Ising network of six spins with a mode that stretches three bonds

With Pauli matrices X, Y, Z, and no cut-off on the quanta, whose energy is the unit,
H = h + a†a + gV(a + a†), g = 0.6,
h = 0.5(X₁ + X₂ + X₃ + X₄ + X₅ + X₆) − 0.25(Z₁Z₂ + Z₁Z₆ + Z₂Z₃ + Z₂Z₆ + Z₃Z₄ + Z₄Z₅ + Z₅Z₆),
V = Z₁Z₆ + Z₂Z₃ + Z₄Z₅.
Enclose the lowest energy E.

Bounds are rounded outwards (lower ones down, upper ones up). Gaps come from the printed numbers.

h has the lowest level −3.254. With |A|² = A†A, dropping |a + gV|² leaves h − 0.36V² ≥ −5.433, where
V² = 3 + 2(Z₁Z₂Z₃Z₆ + Z₁Z₄Z₅Z₆ + Z₂Z₃Z₄Z₅).
The bound ignores the commutators
C = [h, V] = −i(Y₁Z₆ + Z₁Y₆ + Y₂Z₃ + Z₂Y₃ + Y₄Z₅ + Z₄Y₅),
D = [V, C] = −2(X₁ + X₂ + X₃ + X₄ + X₅ + X₆),
C†C = 6 + 2(X₁X₆ + X₂X₃ + X₄X₅) + 2(Y₁Y₂Z₃Z₆ + Y₁Z₂Y₃Z₆ + Z₁Y₂Z₃Y₆ + Z₁Z₂Y₃Y₆ + Y₁Y₄Z₅Z₆ + Y₁Z₄Y₅Z₆ + Z₁Y₄Z₅Y₆ + Z₁Z₄Y₅Y₆ + Y₂Z₃Y₄Z₅ + Y₂Z₃Z₄Y₅ + Z₂Y₃Y₄Z₅ + Z₂Y₃Z₄Y₅).

Eigenstates have ⟨[H, Va]⟩ = ⟨(C − V)a − gV²⟩ = 0. Adding cg times this and its adjoint turns the square into |a + g(1 − c)V − gcC|², and leaves h − g²[(1 + c²)V² − c(1 − c)D + c²C†C]. Its lowest level, a lower bound on E for any c, is at least −5.394 at c = 0.03, −5.376 at 0.05, −5.362 at 0.1, −5.387 at 0.15 and −5.452 at 0.2 (near the best of eleven values tried, 20 ms in all). For c = 0.1 the operator is
h − 0.3636V² + 0.0324D − 0.0036C†C = −1.1124 + 0.4352(X₁ + X₂ + X₃ + X₄ + X₅ + X₆) − 0.25(Z₁Z₂ + Z₁Z₆ + Z₂Z₃ + Z₂Z₆ + Z₃Z₄ + Z₄Z₅ + Z₅Z₆) − 0.0072(X₁X₆ + X₂X₃ + X₄X₅) − 0.0072(Y₁Y₂Z₃Z₆ + Y₁Z₂Y₃Z₆ + Z₁Y₂Z₃Y₆ + Z₁Z₂Y₃Y₆ + Y₁Y₄Z₅Z₆ + Y₁Z₄Y₅Z₆ + Z₁Y₄Z₅Y₆ + Z₁Z₄Y₅Y₆ + Y₂Z₃Y₄Z₅ + Y₂Z₃Z₄Y₅ + Z₂Y₃Y₄Z₅ + Z₂Y₃Z₄Y₅) − 0.7272(Z₁Z₂Z₃Z₆ + Z₁Z₄Z₅Z₆ + Z₂Z₃Z₄Z₅).

The adiabatic bound works with the coordinate q = (a + a†)/2 instead. The zero-point energy of an oscillator of frequency κ gives a†a ≥ (1 − κ²)q² − (1 − κ)/2, and what is left can be minimized at each q. The lowest level of h + 1.2qV is concave in q, so it lies above its chords, and its slope is at most 3.6 in size. At q = −2.4, −2, …, 2.4 it is at least −10.619, −9.218, −7.833, −6.477, −5.179, −4.024, −3.255, −3.191, −3.798, −4.814, −6.033, −7.347, −8.708. With κ = 0.1 the worst piece is −2.293 + 3.4625q + 0.99q² − 0.45, at q ≈ −1.749, so E ≥ −5.771. A finer and wider grid gives −5.768 at κ = 0.1, and a coherent state at q = −1.7 gives E ≤ −5.286.

Ritz gives −3.908 with 1 quantum, −4.422 with 2, −4.998 with 4, −5.289 with 8 and −5.3042844 with 16. From below, E ≥ x if every 64×64 pivot Fₙ = h + n − x − (n + 1)g²VFₙ₊₁⁻¹V is positive, where a completed square shows Fₙ ≥ n/2 for large n. With that and Ritz at 29 quanta, E is in [−5.3042849, −5.3042848] (0.2 s). Relative to the shift from h's level (≈ 2.05) the gaps are 6.3% (square), 2.8% (commutator) and 23% (adiabatic).

uncertified means | h | V² | D | C†C
lowest level at c = 0 | −2.59 | 7.91 | 4.35 | 6.72
at c = 0.1 | −2.44 | 8.27 | 3.36 | 6.78
Ritz state, with ⟨a†a⟩ ≈ 2.9 | −2.33 | 8.44 | 2.79 | 7.30

As g varies, with the lower bounds on the left:
g | square | commutator (c) | adiabatic (κ) | E | coherent state
0.15 | −3.341 | −3.316 (0.2) | −3.445 (0.8) | [−3.301, −3.300] | −3.277
0.3 | −3.638 | −3.553 (0.2) | −3.789 (0.4) | [−3.494, −3.493] | −3.422
0.45 | −4.281 | −4.175 (0.15) | −4.513 (0.15) | [−4.097, −4.096] | −4.054
0.6 | −5.433 | −5.362 (0.1) | −5.768 (0.1) | [−5.305, −5.304] | −5.286
0.9 | −9.251 | −9.219 (0.05) | −9.677 (0.05) | [−9.188, −9.187] | −9.182
1.2 | −14.833 | −14.814 (0.03) | −15.294 (0) | [−14.795, −14.794] | −14.785